An electron and a repulsive charge in a three-quarter disc with a harmonic potential: hypervirial bounds

In effective atomic units, H = −½∇² + 1/r + ½r² acts in the 2D continuum region r < 1.5, 0 < φ < 3π/2, with ψ = 0 at r = 1.5 and ψ = 0 on the flat part of the boundary. The wave function is regular at r = 0. Use moments of the density to locate E, the second level with the angular factor sin(2φ/3), and its force on the wall at r = R = 1.5, meaning −∂E/∂R at fixed potential. Levels are counted within that sector.

Bounds, including intermediate ones, are rounded outwards (lower ones down, upper ones up). Gaps come from the printed numbers.

With r = 1.5x and e = 4.5E, u = √r × (radial function) obeys −u″ + Qu = eu, where Q = (7/36)/x² + 3/x + (81/16)x². Let ∫u² dx = 1 and w = u′(1)². For g(0) = 0, the commutator with g∂ + ∂g gives ⟨Dg⟩ = g(1)w, where Dg = ½g‴ + 2(e − Q)g′ − Q′g. So
  g = x: w = 2e − 3⟨1/x⟩ − (81/4)⟨x²⟩
  g = x²: w = 4e⟨x⟩ − (7/18)⟨1/x⟩ − 9 − (243/8)⟨x³⟩
  g = x³: w = 6e⟨x²⟩ + 20/9 − 15⟨x⟩ − (81/2)⟨x⁴⟩
  g = x⁴: w = 8e⟨x³⟩ + (65/6)⟨x⟩ − 21⟨x²⟩ − (405/8)⟨x⁵⟩
  g = x⁵: w = 10e⟨x⁴⟩ + (256/9)⟨x²⟩ − 27⟨x³⟩ − (243/4)⟨x⁶⟩
  g = x⁶: w = 12e⟨x⁵⟩ + (1045/18)⟨x³⟩ − 33⟨x⁴⟩ − (567/8)⟨x⁷⟩
  g = x⁷: w = 14e⟨x⁶⟩ + (308/3)⟨x⁴⟩ − 39⟨x⁵⟩ − 81⟨x⁸⟩
  g = x⁸: w = 16e⟨x⁷⟩ + (2975/18)⟨x⁵⟩ − 45⟨x⁶⟩ − (729/8)⟨x⁹⟩
If Dg > 0 inside and g(1) ≤ 0, the two sides have opposite signs, so no level has that e. Dg is linear in e, so checking two energies excludes all between. The windows below are placed knowing the levels, from local-energy bounds.

g = x − 24x² − 307x³ + 1842x⁴ − 3418x⁵ + 2645x⁶ − 739x⁷ has g(1) = 0 and
  x·Dg = e(2x − 96x² − 1842x³ + 14736x⁴ − 34180x⁵ + 31740x⁶ − 10346x⁷) + 19/3 − (4196/9)x + 24560x² − (4893313/36)x³ + (4438295/18)x⁴ − (904333/6)x⁵ − (257721/4)x⁶ + (415287/2)x⁷ − (1499715/8)x⁸ + 59859x⁹.
At e = 28 that is 19/3 − (3692/9)x + 21872x² − (6750049/36)x³ + (11865239/18)x⁴ − (6646573/6)x⁵ + (3297159/4)x⁶ − (164089/2)x⁷ − (1499715/8)x⁸ + 59859x⁹, which stays above 1.5 on 0 < x < 1, coming closest near x = 0.35.
At e = 35 that is 19/3 − (3566/9)x + 21200x² − (7214233/36)x³ + (13721975/18)x⁴ − (8082133/6)x⁵ + (4185879/4)x⁶ − (308933/2)x⁷ − (1499715/8)x⁸ + 59859x⁹, which stays above 1.4 on 0 < x < 1, coming closest near x = 0.75.
This excludes 28 ≤ e ≤ 35.

g = x − 10x² + 74x³ − 547x⁴ + 2089x⁵ − 4056x⁶ + 4174x⁷ − 2184x⁸ + 459x⁹ has g(1) = 0 and
  x·Dg = e(2x − 40x² + 444x³ − 4376x⁴ + 20890x⁵ − 48672x⁶ + 58436x⁷ − 34944x⁸ + 8262x⁹) + 8/9 + (2290/9)x − (42215/6)x² + (2551939/36)x³ − (3498871/12)x⁴ + (1678145/3)x⁵ − (11905459/24)x⁶ + (342453/4)x⁷ + 264060x⁸ − 338094x⁹ + 199017x¹⁰ − (185895/4)x¹¹.
At e = 36 that is 8/9 + (2938/9)x − (50855/6)x² + (3127363/36)x³ − (5389303/12)x⁴ + (3934265/3)x⁵ − (53958067/24)x⁶ + (8757237/4)x⁷ − 993924x⁸ − 40662x⁹ + 199017x¹⁰ − (185895/4)x¹¹, which stays above 0.88 on 0 < x < 1, coming closest near x = 0.
At e = 46 that is 8/9 + (3118/9)x − (53255/6)x² + (3287203/36)x³ − (5914423/12)x⁴ + (4560965/3)x⁵ − (65639347/24)x⁶ + (11094677/4)x⁷ − 1343364x⁸ + 41958x⁹ + 199017x¹⁰ − (185895/4)x¹¹, which stays above 0.093 on 0 < x < 1, coming closest near x = 0.29.
This excludes 36 ≤ e ≤ 46.

Local-energy bounds show that the second level is the only one between e = 46 and 79, with the next Δ ≈ 52.2 higher. For each degree of g, linear programs extend chains of excluded windows inwards from those two values until the steps become small, each aimed part of the way to the known level and checked exactly. On what is left, any g with g(1) = 1 puts w between the extremes of Dg.
degree | new windows | e ≥ | e ≤ | gap/Δ | w ≥ | w ≤ | seconds
4 | 0 | 46 | 79 | 0.63 | – | – | 0.05
6 | 0 | 46 | 79 | 0.63 | – | – | 0.06
8 | 0 | 46 | 79 | 0.63 | – | – | 0.08
10 | 5 | 49 | 79 | 0.57 | – | – | 0.2
12 | 16 | 51.2 | 53.6 | 0.046 | 86.5 | 92.2 | 0.6
14 | 16 | 52.65 | 52.95 | 0.0057 | 90.12 | 90.93 | 0.7
16 | 23 | 52.805 | 52.852 | 9.0e-4 | 90.62 | 90.77 | 1
The best of these give 11.734 ≤ E ≤ 11.745, and the force w/(2R³) = w/6.75 lies between 13.425 and 13.448.

The eigenfunction has e ≈ 52.83, ⟨1/x⟩ ≈ 2.782, ⟨x⟩ ≈ 0.5107 and ⟨x²⟩ ≈ 0.3262 (uncertified), so the first relation reads w ≈ 105.66 − 8.35 − 6.61 ≈ 90.7.